Ising model on the centred rectangular lattice, with J₁, J₂, J₃, J₅, J₆ and h

The infinite centred rectangular lattice consists of the integer points (x, y) with x + y even, with metric R² = x² + 2y². Each site has a spin σ = ±1, and H = Σ J σᵢσⱼ − Σ h σᵢ, counting each pair once, with couplings labelled by symmetry class.

class | R² | example | pairs per site
1 | 3 | (0,0) to (1,1) | 2
2 | 4 | (0,0) to (2,0) | 1
3 | 8 | (0,0) to (0,2) | 1
5 | 12 | (0,0) to (2,2) | 2
6 | 16 | (0,0) to (4,0) | 1

Bound the ground-state energy per site, E₀, for (J₁, J₂, J₃, J₅, J₆, h) = (5, −1, 4, 1, 2, 21), (5, 2, 2, 1, 1, 30), (−20, 12, 21, 9, 3, 9), (3, 2, 2, 2, −1, 4) and (6, 6, 3, 3, −5, 32).

With spatial averages M = ⟨σ⟩ and C = ⟨σᵢσⱼ⟩, the energy per site is E = 2J₁C₁ + J₂C₂ + J₃C₃ + 2J₅C₅ + J₆C₆ − hM. An inequality that holds in every state of a small cluster can be averaged over all the cluster's symmetry images. That makes it a linear constraint on these moments in any configuration, periodic or not. Below, a, b, c, … are the values on a cluster's sites, in order, and brackets give the classes of their pairs. Each step adds a constraint that the last optimum violates, and minimizes E again. The steps were picked from a wider search, with the final certificate known.

For (5, −1, 4, 1, 2, 21), E = −21M + 10C₁ − C₂ + 4C₃ + 2C₅ + 2C₆. Term by term, E ≥ −40 at the moments (M, C₁, C₂, C₃, C₅, C₆) = (1, −1, 1, −1, −1, −1).
On the pair a (0,0), b (1,1) [in class 1], L₁ = ⟨(1−a)(1−b)⟩ = 1 − 2M + C₁ ≥ 0. It was −2 at the last optimum; now linear programming gives E ≥ −20 at (1, 1, 1, −1, −1, −1).
On (0,0), (4,0) [in class 6], L₂ = ⟨(1−a)(1−b)⟩ = 1 − 2M + C₆ ≥ 0. It was −2; now E ≥ −19 at (0, −1, 1, −1, −1, −1).
On the triangle a (−2,0), b (2,0), c (0,2) [ac, bc in class 5; ab in 6], ⟨(a+b+c)²⟩ = 3 + 4C₅ + 2C₆ ≥ 1, as the sum is odd, so L₃ = 1 + 2C₅ + C₆ ≥ 0. It was −2; now E ≥ −17 at (0, −1, 1, −1, 0, −1).
On (−2,0), (0,0), (2,0) [ab, bc in 2; ac in 6], (a−b+c)² ≥ 1 gives L₄ = 1 − 2C₂ + C₆ ≥ 0. It was −2; now E ≥ −16 at (1, 1, 1, −1, −1, 1).
On (0,0), (0,2) [in class 3], L₅ = ⟨(1−a)(1−b)⟩ = 1 − 2M + C₃ ≥ 0. It was −2, but (0, −1, 0, −1, 0, −1) still reaches −16.
On (0,0), (1,1), (0,2) [ab, bc in 1; ac in 3], (a+b+c)² ≥ 1 gives L₆ = 1 + 2C₁ + C₃ ≥ 0. It was −2; now E ≥ −40/3 at (1/3, −1/3, 1/3, −1/3, −1/3, −1/3).
On the rhombus a (1,−1), b (0,0), c (2,0), d (1,1) [ab, ac, bd, cd in 1; bc in 2; ad in 3], ⟨(a+b+c+d−1)²⟩ = 5 − 8M + 8C₁ + 2C₂ + 2C₃ ≥ 1, so L₇ = 2 − 4M + 4C₁ + C₂ + C₃ ≥ 0. It was −2/3; now E ≥ −38/3 at (1/3, −1/3, 1, −1/3, −1, 1).
On (0,0), (2,2) [in class 5], L₈ = ⟨(1−a)(1−b)⟩ = 1 − 2M + C₅ ≥ 0. It was −2/3; now E ≥ −12 at (3/7, −1/7, 3/7, −1/7, −1/7, −1/7).
On a (0,0), b (2,0), c (1,1), d (0,2), e (2,2) [ac, bc, cd, ce in 1; ab, de in 2; ad, be in 3; ae, bd in 5], ⟨(a+b+c+d+e−2)²⟩ = 9 − 20M + 8C₁ + 4C₂ + 4C₃ + 4C₅ ≥ 1, so L₉ = 2 − 5M + 2C₁ + C₂ + C₃ + C₅ ≥ 0. It was −2/7; now E ≥ −80/7 at (3/7, −1/7, 3/7, −1/7, 1/7, −1/7).
The certificate is E + 80/7 = (18/7)L₁ + (1/14)L₂ + (27/14)L₄ + (8/7)L₅ + (6/7)L₇ + 2L₉, in which no term is negative. From above, a search of periodic cells suggests σ = −1 only where x + 2y ≡ 0, 2 mod 7 (7-site cell). Per cell 8 of 14, 2 of 7, 4 of 7, 6 of 14 and 4 of 7 pairs are antiparallel, which matches the optimum, so E₀ = −80/7.
Relative to the ordering energy (a uniformly random configuration’s energy minus this one’s), 80/7, the gap went 250%, 75%, 66%, 49%, 40%, 40%, 17%, 11%, 5.0%, 0, and dropping one constraint reopens it to 23% (L₁), 0.63% (L₂), 23% (L₄), 12% (L₅), 5.0% (L₇) or 5.0% (L₉). For general couplings the multipliers are (4h − 2J₁ − 4J₂ − 8J₃ − 12J₅ − 8J₆)/7 on L₁, (6J₂ + 12J₆ + h − 4J₁ − 2J₃ − 10J₅)/14 on L₂, (4J₁ − 6J₂ + 2J₃ + 10J₅ + 2J₆ − h)/14 on L₄, (5J₃ + h − 4J₁ − J₂ − 10J₅ − 2J₆)/7 on L₅, (4J₁ + J₂ + 2J₃ − 4J₅ + 2J₆ − h)/7 on L₇ and 2J₅ on L₉. Varying h alone, the proof holds for 20 ≤ h ≤ 27. Below 20 the structure is beaten by σ = −1 only where y ≡ 0 mod 3 (3-site cell), with moments (1/3, −1/3, 1, −1/3, −1/3, 1). Above 27 it is beaten by σ = −1 only where 3x − y ≡ 0, 6 mod 16 (8-site cell), with moments (1/2, 0, 1/2, 0, 0, 0).

For (5, 2, 2, 1, 1, 30), E = −30M + 10C₁ + 2C₂ + 2C₃ + 2C₅ + C₆. With L₁ to L₉, E ≥ −17 at (1, 1, −1, 1, 1, 1).
On (0,0), (2,0) [in class 2], L₁₀ = ⟨(1−a)(1−b)⟩ = 1 − 2M + C₂ ≥ 0. It was −2; now E ≥ −73/5 at (3/5, 1/5, 1/5, 1/5, 1/5, 1/5).
The certificate is E + 73/5 = (42/5)L₁ + L₂ + (6/5)L₅ + (6/5)L₈ + (4/5)L₉ + (6/5)L₁₀. Take σ = −1 only where 2x + y ≡ 0 mod 5 (5-site cell). Per cell 4 of 10, 2 of 5, 2 of 5, 4 of 10 and 2 of 5 pairs are antiparallel, which matches the optimum, so E₀ = −73/5.
Relative to the ordering energy, 73/5, the gap went 16%, 0, and dropping one constraint reopens it to 58% (L₁), 5.5% (L₂), 16% (L₅), 16% (L₈), 2.7% (L₉) or 16% (L₁₀). For general couplings the multipliers are (2J₁ − 4J₂ − 4J₃ − 8J₅ − 4J₆ + 2h)/5 on L₁, J₆ on L₂, (3J₃ + h − 4J₁ − 2J₂ − 4J₅ − 2J₆)/5 on L₅, (6J₅ + h − 4J₁ − 2J₂ − 2J₃ − 2J₆)/5 on L₈, (4J₁ + 2J₂ + 2J₃ + 4J₅ + 2J₆ − h)/5 on L₉ and (3J₂ + h − 4J₁ − 2J₃ − 4J₅ − 2J₆)/5 on L₁₀. Varying h alone, the proof holds for 24 ≤ h ≤ 34. Below 24 the structure is beaten by σ = −1 only where x ≡ 0 mod 3 (3-site cell), with moments (1/3, −1/3, −1/3, 1, −1/3, −1/3). Above 34 it is beaten by σ = +1 everywhere, with moments (1, 1, 1, 1, 1, 1).

For (−20, 12, 21, 9, 3, 9), E = −9M − 40C₁ + 12C₂ + 21C₃ + 18C₅ + 3C₆. With L₁ to L₁₀, E ≥ −88 at (0, 1, −1, −1, −1, 1).
On (0,0), (1,1), (2,2) [ab, bc in 1; ac in 5], (a−b+c)² ≥ 1 gives L₁₁ = 1 − 2C₁ + C₅ ≥ 0. It was −2; now E ≥ −58 at (0, 1, −1, −1, 1, −1).
On the sites of L₄, (a+b+c)² ≥ 1 gives L₁₂ = 1 + 2C₂ + C₆ ≥ 0. It was −2; now E ≥ −52 at (0, 1, −1, −1, 1, 1).
On the sites of L₆, (a−b+c)² ≥ 1 gives L₁₃ = 1 − 2C₁ + C₃ ≥ 0. It was −2; now E ≥ −231/5 at (−1/5, 0, −1, −1, −1, 1).
On (0,0), (2,0), (0,2) [ab in 2; ac in 3; bc in 5], (a+b+c)² ≥ 1 gives L₁₄ = 1 + C₂ + C₃ + C₅ ≥ 0. It was −2; now E ≥ −103/3 at (1/3, 1/3, −1/3, −1/3, −1/3, −1/3).
On the sites of L₉, ⟨(a+b−c+d+e)²⟩ = 5 − 8C₁ + 4C₂ + 4C₃ + 4C₅ ≥ 1, so L₁₅ = 1 − 2C₁ + C₂ + C₃ + C₅ ≥ 0. It was −2/3; now E ≥ −79/3 at (1/3, 1/3, 1/3, −1/3, −1/3, −1/3).
On a (0,−2), b (1,−1), c (0,0), d (2,0), e (1,1), f (0,2), add these lines, whose means follow the arrows:
  −(a + c + d + f) → −4M
  −(ab + bc + bd + ce + de + ef) → −6C₁
  cd → C₂
  ac + be + cf → 3C₃
  ad + df → 2C₅
Over 2⁶ states the least sum is −4, so L₁₆ = 4 − 4M − 6C₁ + C₂ + 3C₃ + 2C₅ ≥ 0. It was −2/3; now E ≥ −127/5 at (1/5, 1/5, 1/5, −3/5, −1/5, −3/5).
The certificate is E + 127/5 = (7/10)L₂ + (23/10)L₄ + L₅ + (3/5)L₁₃ + (76/5)L₁₅ + (7/5)L₁₆. Take σ = −1 only where 2x − y ≡ 0, 1, 4, 7 mod 10 (10-site cell). Per cell 8 of 20, 4 of 10, 8 of 10, 12 of 20 and 8 of 10 pairs are antiparallel, which matches the optimum, so E₀ = −127/5.
Relative to the ordering energy, 127/5, the gap went 246%, 128%, 105%, 82%, 35%, 3.7%, 0, and dropping one constraint reopens it to 1.4% (L₂), 1.6% (L₅), 2.4% (L₁₃), 23% (L₁₅) or 3.7% (L₁₆). Dropping just L₄ costs nothing. The simpler choice of σ = −1 only where y ≡ 0, 1 mod 4 (4-site cell) has moments (0, 0, 1, −1, −1, 1), so the certificate's nonzero term is L₂ = 2, and it lies (7/10)·2 = 7/5 above the lower bound.

For (3, 2, 2, 2, −1, 4), E = −4M + 6C₁ + 2C₂ + 2C₃ + 4C₅ − C₆. With L₁ to L₁₆, E ≥ −9 at (−1/2, −1, −1, 1, −1, 1).
On the sites of L₁₁, (a+b+c)² ≥ 1 gives L₁₇ = 1 + 2C₁ + C₅ ≥ 0. It was −2; now E ≥ −65/11 at (1/11, −3/11, −9/11, 3/11, −5/11, 1).
On the rectangle a (0,0), b (2,0), c (0,2), d (2,2) [ab, cd in 2; ac, bd in 3; ad, bc in 5], ⟨(a+b+c+d−1)²⟩ = 5 − 8M + 4C₂ + 4C₃ + 4C₅ ≥ 1, so L₁₈ = 1 − 2M + C₂ + C₃ + C₅ ≥ 0. It was −2/11; now E ≥ −17/3 at (0, −1/3, −1, 1/3, −1/3, 1).
On the sites of L₉, ⟨(a+b+c+d+e)²⟩ = 5 + 8C₁ + 4C₂ + 4C₃ + 4C₅ ≥ 1, so L₁₉ = 1 + 2C₁ + C₂ + C₃ + C₅ ≥ 0. It was −2/3; now E ≥ −27/5 at (1/5, −1/5, −3/5, 3/5, −3/5, 1).
On a (1,−1), b (0,0), c (2,0), d (−1,1), e (1,1), f (0,2), g (2,2), add:
  −(a + b + c + d + e + f) → −6M
  ab + ac + bd + be + ce + df + ef → 7C₁
  bc + de → 2C₂
  ae + bf → 2C₃
  2ad + cf → 3C₅
  cd − dg → 0, in a further class 4, with R² = 11
  af − ag → 0, in a further class 7, with R² = 19
Over 2⁷ states the least sum is −4, so L₂₀ = 4 − 6M + 7C₁ + 2C₂ + 2C₃ + 3C₅ ≥ 0. It was −2/5; now E ≥ −37/7 at (1/7, −1/7, −5/7, 5/7, −5/7, 1).
The certificate is E + 37/7 = (8/7)L₈ + (4/7)L₁₇ + (10/7)L₁₉ + (2/7)L₂₀ + (1 − C₆). Take σ = −1 only where 7x − y ≡ 0, 2, 6, 10, 20, 24 mod 28 (14-site cell). Per cell 16 of 28, 4 of 14, 10 of 14, 24 of 28 and 0 of 14 pairs are antiparallel, and the moments are (1/7, −1/7, 3/7, −3/7, −5/7, 1), so E₀ = −37/7.
Relative to the ordering energy, 37/7, the gap went 70%, 12%, 7.2%, 2.2%, 0, and dropping one constraint reopens it to 7.2% (L₁₇), 2.2% (L₁₉) or 2.2% (L₂₀). Dropping just L₈ costs nothing. The simpler choice of σ = −1 only where y ≡ 0, 1 mod 4 (4-site cell) has moments (0, 0, 1, −1, −1, 1), so the certificate's nonzero term is L₂₀ = 1, and it lies (2/7)·1 = 2/7 above the lower bound.

For (6, 6, 3, 3, −5, 32), E = −32M + 12C₁ + 6C₂ + 3C₃ + 6C₅ − 5C₆. With L₁ to L₂₀, E ≥ −62/3 at (1/3, −1/3, −1/3, 1, −1/3, 1).
On a (0,0), b (2,0), c (−1,1), d (1,1), e (3,1), f (0,2) [ac, ad, bd, be, cf, df in 1; ab, cd, de in 2; af in 3; ae, bc, ef in 4; bf in 5; ce in 6], ⟨(a+b+2c+d−e+f−2)²⟩ = 13 − 20M + 12C₁ + 4C₂ + 2C₃ + 2C₅ − 4C₆ ≥ 1, so L₂₁ = 6 − 10M + 6C₁ + 2C₂ + C₃ + C₅ − 2C₆ ≥ 0. It was −4/3; now E ≥ −94/5 at (3/5, 1/5, 1/5, 1/5, 1/5, 1).
On a (0,0), b (2,0), c (−1,1), d (1,1), e (3,1), f (0,2), g (2,2), add:
  −3(c + e) − 6(a + b + d + f + g) → −36M
  2(ac + ad + bd + be + cf + df + dg + eg) → 16C₁
  2(ab + fg) + cd + de → 6C₂
  2(af + bg) → 4C₃
  2(ag + bf) → 4C₅
  −2ce → −2C₆
Over 2⁷ states the least sum is −16, so L₂₂ = 8 − 18M + 8C₁ + 3C₂ + 2C₃ + 2C₅ − C₆ ≥ 0. It was −4/5; now E ≥ −56/3 at (1/3, 0, −1/3, 1/3, −1/3, 1).
The certificate is E + 56/3 = 3L₈ + (7/6)L₁₀ + (2/3)L₁₈ + (4/3)L₂₁ + (1/2)L₂₂ + (11/6)(1 − C₆). Take σ = −1 only where 3x − y ≡ 0, 2 mod 12 (6-site cell). Per cell 6 of 12, 4 of 6, 2 of 6, 8 of 12 and 0 of 6 pairs are antiparallel, which matches the optimum, so E₀ = −56/3.
Relative to the ordering energy, 56/3, the gap went 11%, 0.71%, 0, and dropping one constraint reopens it to 11% (L₈), 5.0% (L₁₀), 2.2% (L₂₁) or 0.71% (L₂₂). Dropping just L₁₈ costs nothing. As C₁ = −(1/4)L₁₀ + (1/2)L₂₁ − (1/4)L₂₂ − (3/4)(1 − C₆), any configuration within ε of E₀ has −(1/2)ε ≤ C₁ ≤ (3/8)ε.

The searches whose results were kept took 0.7 s.